The best shape of cluster for the extended Hubbard model on the Union Jack lattice at n = 2/3

Spin-½ electrons move on an infinite two-dimensional lattice with sites A and B in each cell. Each cell's bonds, with the far end's cell offset in brackets, are of two types:
  α (half-diagonals): A–B, B–A(1,0), B–A(0,1), B–A(1,1), with t = 1, V = 1
  β (sides): A–A(1,0), A–A(0,1), with t = 0.25, V = 0.25
Coordination numbers are 8 for A, and 4 for B.

  H = Σ_bonds [−t T_ij + V n_i n_j] + Σ_sites U d_i,

with T_ij = Σ_σ (c†_iσ c_jσ + h.c.), n_i = n_i↑ + n_i↓ and d_i = n_i↑ n_i↓. Here U = 4. There are n = 2/3 electrons per site, or 4/3 per cell, and e is the ground-state energy per site.

Which of these clusters of five sites gives the highest lower bound on e? Sites are named by position, so B10 is site B of cell (1,0).
  (a) A01 A02 B02 A10 A11
  (b) A00 B00 B01 A11 A21
  (c) A01 A02 B10 A11 A12
  (d) A00 A01 B01 A11 A21
  (e) A00 B00 A01 A02 A12
  (f) A01 B01 B10 A11 B11
  (g) B00 A01 B01 B10 A11
  (h) A00 B00 A01 B01 A11
  (i) A00 B00 A01 A10 A11

Bounds are rounded outwards (lower ones down, upper ones up). Gaps come from the printed numbers.

Averaging a ground state over the lattice's symmetries keeps its energy and gives equivalent terms equal means. So if a cluster operator h has the same total coefficient, for each type of term, as one cell of H − μ Σ n_i, then 2e − (4/3)μ = ⟨h⟩, which is at least the lowest level λ of h over all sectors of particle number and Sᶻ. Each bound has its own best μ, and a cluster's means refer to a mixture of the lowest states of h with the right density. A cell has four α bonds and two β bonds, so with the sites numbered as listed, equal weights are:
cluster | bonds | shape | weight of a bond (α, β) | of a site (A, B)
(a) | α 23, β 12 15 45 | path | 4, 2/3 | 1/4, 1
(b) | α 12 24 34, β 45 | tree | 4/3, 2 | 1/3, 1/2
(c) | α 34, β 12 14 25 45 | 4-ring, one dangling site | 4, 1/2 | 1/4, 1
(d) | α 23 34, β 12 24 45 | triangle, two dangling sites | 2, 2/3 | 1/4, 1
(e) | α 12 23, β 13 34 45 | triangle, two dangling sites | 2, 2/3 | 1/4, 1
(f) | α 12 24 34 45, β 14 | triangle, two dangling sites | 1, 2 | 1/2, 1/3
(g) | α 12 15 23 35 45, β 25 | two triangles, one dangling site | 4/5, 2 | 1/2, 1/3
(h) | α 12 23 25 34 45, β 13 35 | three triangles | 4/5, 1 | 1/3, 1/2
(i) | α 12 23 24 25, β 13 14 35 45 | four triangles | 1, 1/2 | 1/4, 1

Upper bounds come from trial states. Uncorrelated sites, filled at random so as to minimize just the on-site terms, have energy 1. A Hartree–Fock state (local spins up to 0.33, a net spin of 0.17 per site) gives e ≤ −0.3234. Separate strips holding 7/9 of the bonds, in matrix-product states of bond dimension 120, give e ≤ −0.2829. A gap is the distance from a lower bound to −0.3234, relative to the energy 1 + 0.3234 = 1.3234 gained over the uncorrelated sites.

Each bound is at its best μ. N lists the particle numbers in one optimal mixture, with uncertified probabilities.
cluster | equal weights | optimized weights | gap | N | seconds
(a) | −2.5915 | −2.1367 | 137% | 2 (0.032), 3 (0.664), 4 (0.272), 5 (0.020), 6 (0.012) | 0.2
(b) | −1.6018 | −1.4548 | 85% | 2 (0.017), 3 (0.696), 4 (0.242), 5 (0.045) | 0.2
(c) | −2.5473 | −2.0676 | 132% | 2 (0.21), 3 (0.33), 4 (0.46) | 0.2
(d) | −1.9516 | −1.7222 | 106% | 2 (0.128), 3 (0.616), 4 (0.256) | 0.1
(e) | −2.0476 | −1.7685 | 109% | 2 (0.185), 3 (0.540), 4 (0.275) | 0.2
(f) | −1.3617 | −1.1922 | 66% | 2 (0.083), 3 (0.622), 4 (0.295) | 0.2
(g) | −1.1839 | −1.0109 | 52% | 3 (0.63), 4 (0.35), 5 (0.02) | 0.2
(h) | −1.2440 | −1.0303 | 53% | 3 (0.82), 4 (0.18) | 0.2
(i) | −1.2259 | −1.2259 | 68% | 2 | <0.1

Cluster (g) is best either way. More bonds do not settle it: (i) has 8, against 6 in (g). Reweighting helps (c) most, by 0.4797.

The weights of (a), at μ = −0.17, round to
  h = −4 T_23 − 0.38 T_12 − 0.12 T_15 − 0.28 d_1 + 4.32 d_2 − 0.04 d_5 + 4 d_3 + 4 n_2 n_3 + 0.54 n_1 n_2 − 0.04 n_1 n_5 − 0.02 n_1 + 0.13 n_2 + 0.06 n_5 + 0.17 n_3.
With 0, 1, 2, … electrons the lowest levels are about 0.00, −3.87, −4.048, −4.048, −4.048, −4.047, −4.047, −3.86, −3.04, 9.77, 26.68. The proved minimum gives e ≥ [−4.0476 − 0.17 × 4/3]/2 ≥ −2.1372. A separate certificate, not shown, has less rounded coefficients, and its own minimum over all particle numbers gives −2.1367.

The weights of (h), at μ = 3.07, round to
  h = −0.45 T_12 − 0.73 T_23 − 1.02 T_25 − 1.04 T_34 − 0.76 T_45 − 0.64 T_13 + 0.14 T_35 + 0.57 d_1 + 2.31 d_3 + 1.12 d_5 + 3.61 d_2 + 0.39 d_4 + 0.56 n_1 n_2 + 1.9 n_2 n_3 + 1.04 n_2 n_5 + 0.43 n_3 n_4 + 0.07 n_4 n_5 + 0.04 n_1 n_3 + 0.46 n_3 n_5 − 0.37 n_1 − 1.8 n_3 − 0.9 n_5 − 2.94 n_2 − 0.13 n_4.
The levels are about 0.00, −3.82, −5.97, −6.156, −6.157, −5.89, −5.21, −3.14, −0.18, 5.50, 13.72. The proved minimum gives e ≥ [−6.1566 + 3.07 × 4/3]/2 ≥ −1.0317. A separate certificate with less rounded coefficients gives −1.0303.

For (g), at μ = 2.98, h is the sum over rows of the coefficient times the average of the operators.
operators | equal share | mean at equal shares (uncertified) | optimized coefficient, rounded
T_ij on α bonds, total −4:
  T_12, T_23 | 2/5 | 1.13 | −0.99
  T_15, T_35 | 2/5 | 0.75 | −2.03
  T_45 | 1/5 | 1.07 | −0.98
d_i on A, total 4:
  d_2 | 1/2 | 0.12 | 0.32
  d_5 | 1/2 | 0.07 | 3.68
d_i on B, total 4:
  d_1, d_3 | 2/3 | 0.03 | 3.99
  d_4 | 1/3 | 0.18 | 0.01
n_i n_j on α bonds, total 4:
  n_1 n_2, n_2 n_3 | 2/5 | 0.19 | 0.62
  n_1 n_5, n_3 n_5 | 2/5 | 0.17 | 2.68
  n_4 n_5 | 1/5 | 0.47 | 0.7
n_i on A, total −2.98:
  n_2 | 1/2 | 0.79 | −0.75
  n_5 | 1/2 | 0.59 | −2.23
n_i on B, total −2.98:
  n_1, n_3 | 2/3 | 0.44 | −2.82
  n_4 | 1/3 | 1.06 | −0.16
The terms that leave no choice add −0.5 T_25 + 0.5 n_2 n_5.
The levels are about 0.00, −3.71, −5.952, −5.995, −5.996, −5.994, −5.23, −3.80, −2.09, 4.39, 14.08. The proved minimum gives e ≥ [−5.9956 + 2.98 × 4/3]/2 ≥ −1.0112. A separate certificate with less rounded coefficients gives −1.0109. Equal weights let ⟨n_4⟩ exceed ⟨n_1⟩ by 0.62, and the optimum brings both to about 0.72.

The gap 0.6875 of (g) splits among the terms of H by the difference of their uncertified means:
term | coefficient per site | mean in the bound | in the best trial state | part of the gap
T_ij on α bonds | −2 | 0.910 | 0.595 | 0.630
T_ij on β bonds | −0.25 | 0.736 | 0.322 | 0.104
d_i on A | 2 | 0.073 | 0.030 | −0.086
d_i on B | 2 | 0.068 | 0.132 | 0.128
n_i n_j on α bonds | 2 | 0.314 | 0.298 | −0.032
n_i n_j on β bonds | 0.25 | 0.333 | 0.108 | −0.056

Two shapes can share H, each adding its own λ. Pairing (g) with (i) gives −0.9958 and with (h) −1.0098, and pairing it with (a), (b), (c), (d), (e) or (f) gains nothing at this precision.

Result: −0.9958 ≤ e ≤ −0.3234, a gap of 51%. The lower bound comes from pairing (g) with (i), by a separate certificate that is not shown.

With U and V set to zero, the optimized bounds become (a) −2.9351, (b) −2.4829, (c) −2.8611, (d) −2.6996, (e) −2.7300, (f) −2.3086, (g) −2.0949, (h) −2.0698 and (i) −2.1290, so now (h) is best.